The π population of C5 in diaminomaleonitrile from density matrices under an energy cap

Diaminomaleonitrile, C₄H₄N₄, has the SMILES N#C/C(N)=C(/N)C#N, whose order numbers its heavy atoms. It is held planar, with these (y, z) in Å and their images under y → −y: N1 (−2.05, −2.34), C2 (−1.41, −1.37), C3 (−0.69, −0.14), N4 (−1.47, 1.00), H on N4 (−1.07, 1.93), H on N4 (−2.47, 0.93). Ĥ is the Coulomb Hamiltonian of 10 π electrons (46 more are frozen) in 8 orbitals: π₁² π₂² π₃² π₄² π₅² of Hartree–Fock (RHF) in cc-pVDZ, and the 3 virtual π combinations closest to the STO-3G space. Its rounded integrals define a finite-basis problem, not the continuum one. Energies are in mEh, with totals counted from E(RHF) = −371.569 Eh. The Fock levels are π₁ −604 (24% each on C3 and C5), π₂ −521 (20% each on N4 and N6), π₃ −477 (20% each on N1 and N8), π₄ −464 (23% each on N4 and N6), π₅ −304 (22% each on C3 and C5), π₆ 152 (23% each on C3 and C5), π₇ 339 (27% each on C2 and C7) and π₈ 437 (20% each on C3 and C5). Percentages are uncertified weights of orbitals on atoms and, below, of vectors in excitations i → a of the RHF determinant (only the largest are listed).

ψ is the lowest of 600 ¹A₁ states (in C₂v), and A is the π population of C5, the number of electrons in its atomic orbital, averaged over its C₂v images. Operators are projected on these states. Atomic orbitals are the valence STO-3G functions, projected on the active orbitals and Löwdin-orthogonalized. Enclose ⟨A⟩ in ψ by semidefinite programs over the 580 elements of the one- and two-electron density matrices, given the electron number N, the spin S and an upper bound U on the energy. Bounds are rounded outwards. Widths are taken from the printed bounds; other table entries, intermediate steps and diagnostics use unrounded values.

The one-electron matrix of A has the rounded eigenvalues 0 (×6), 0.5 (×2). Filling the unrounded ones from either end with 5 pairs gives A₋ = 0 ≤ A ≤ A₊ = 2. Shell by shell, RHF gives 2×0.2412 (π₁) + 2×0.0619 (π₂) + 2×0.0064 (π₃) + 2×0.0110 (π₄) + 2×0.2191 (π₅) ≈ 1.079. Every state has ⟨O†O⟩ ≥ 0 for O ~ aa (D), a†a† (Q) and a†a (G), and ⟨O†O + OO†⟩ ≥ 0 for aaa (T1) and a†aa (T2). For O ~ a†a that keep its spin and spatial symmetry, the eigenstate ψ also obeys 12 Brillouin equations ⟨[Ĥ, O]⟩ = 0 (B) and, being the lowest, stability, ⟨[O†, [Ĥ, O]]⟩ ≥ 0 (St). So ⟨A⟩ lies between the extremes of A over all density matrices that pass these tests and have ⟨Ĥ⟩ ≤ U; no gap is needed. With U = −78.30, from full CI, verified dual solutions give these intervals, whose widths are in units of 0.00521, the distance from RHF's 1.07926 to the uncertified true 1.08447:
conditions | largest block | seconds | energy ≥ | ⟨A⟩ | width
D and occupations ≤ 2 | 20 | 0.66 | −3639 | [A₋, A₊] | 380
DQ | 20 | 1.2 | −251 | [0.86, 1.43] | 110
DQG | 32 | 2.8 | −82.6 | [1.03, 1.14] | 21
DQG + B | 32 | 2.7 | −82.6 | [1.071, 1.098] | 5.2
DQG + T1 + T2 | 256 | 100 | −78.345 | [1.079, 1.090] | 2.1
DQG + T1 + T2 + B | 256 | 95 | −78.345 | [1.0833, 1.0857] | 0.46

B removes 75% of the DQG width. It cannot raise the energy bound, since the relaxed set is closed under orbital rotations. T1 and T2 take the distance from that bound to U from 4.3 to 0.045, for which a square-root law predicts a width of 0.11×√(0.045/4.3) ≈ 0.011; it is 0.011. Keeping occupations between 0 and 2, DQG + B gives [1.056, 1.100] without D, [1.056, 1.153] without Q and [0.97, 1.33] without G.

On states of this N and S, with the squares O†O sorted by O's spin, the DQG certificates read, with rounded multipliers, A − 1.03 ⪰ 0.00591(U − Ĥ) + squares, whose mean in ψ includes 46% from singlet G, 18% from singlet D and 18% from triplet G; and 1.14 − A ⪰ 0.00634(U − Ĥ) + squares, whose mean in ψ includes 60% from singlet G, 18% from triplet G and 10% from singlet Q. DQG's extreme one-electron density matrices (uncertified) differ most in:
element | of A | at the minimum | in ψ | at the maximum
π₂–π₆ | 0.12 | −0.047 | 0.003 | 0.086
π₄–π₆ | 0.051 | −0.057 | −0.006 | 0.038
π₅–π₇ | 0.085 | −0.053 | 0.019 | 0.040
π₂–π₈ | 0.11 | −0.044 | −0.003 | 0.048
The minimum has |⟨[Ĥ, O]⟩| = 70 for the rotation of π₂ into π₆, and a violated doublet T2 condition, led by a†(π₇) a(π₅) a(π₈). The maximum has |⟨[Ĥ, O]⟩| = 78 for the rotation of π₂ into π₆, and a violated doublet T2 condition, led by a†(π₇) a(π₅) a(π₈).

Looser caps give these intervals, beside the extremes over genuine states under the same cap:
cap U | all ¹A₁ states (uncertified) | DQG | DQG + B | DQG + B + St
none | – | [A₋, A₊] | [0.14, 2.00] | [0.63, 1.69]
0 (RHF) | [0.87, 1.33] | [0.85, 1.34] | [1.00, 1.19] | [1.00, 1.19]
−73.9 (CISD) | [1.03, 1.14] | [1.01, 1.16] | [1.065, 1.106] | [1.065, 1.106]
−78.30 (full CI) | [1.0830, 1.0860] | [1.03, 1.14] | [1.071, 1.098] | [1.071, 1.098]

Under the RHF and CISD caps, DQG + B gives a narrower interval than perfect knowledge of which density matrices belong to states would. With no cap, B and St leave 53% of DQG's interval, and B alone 93%. The RHF value, 1.07926, is first excluded by DQG + T1 + T2 + B, and that proves that correlation in this space raises ⟨A⟩ by 0.0040 to 0.0065.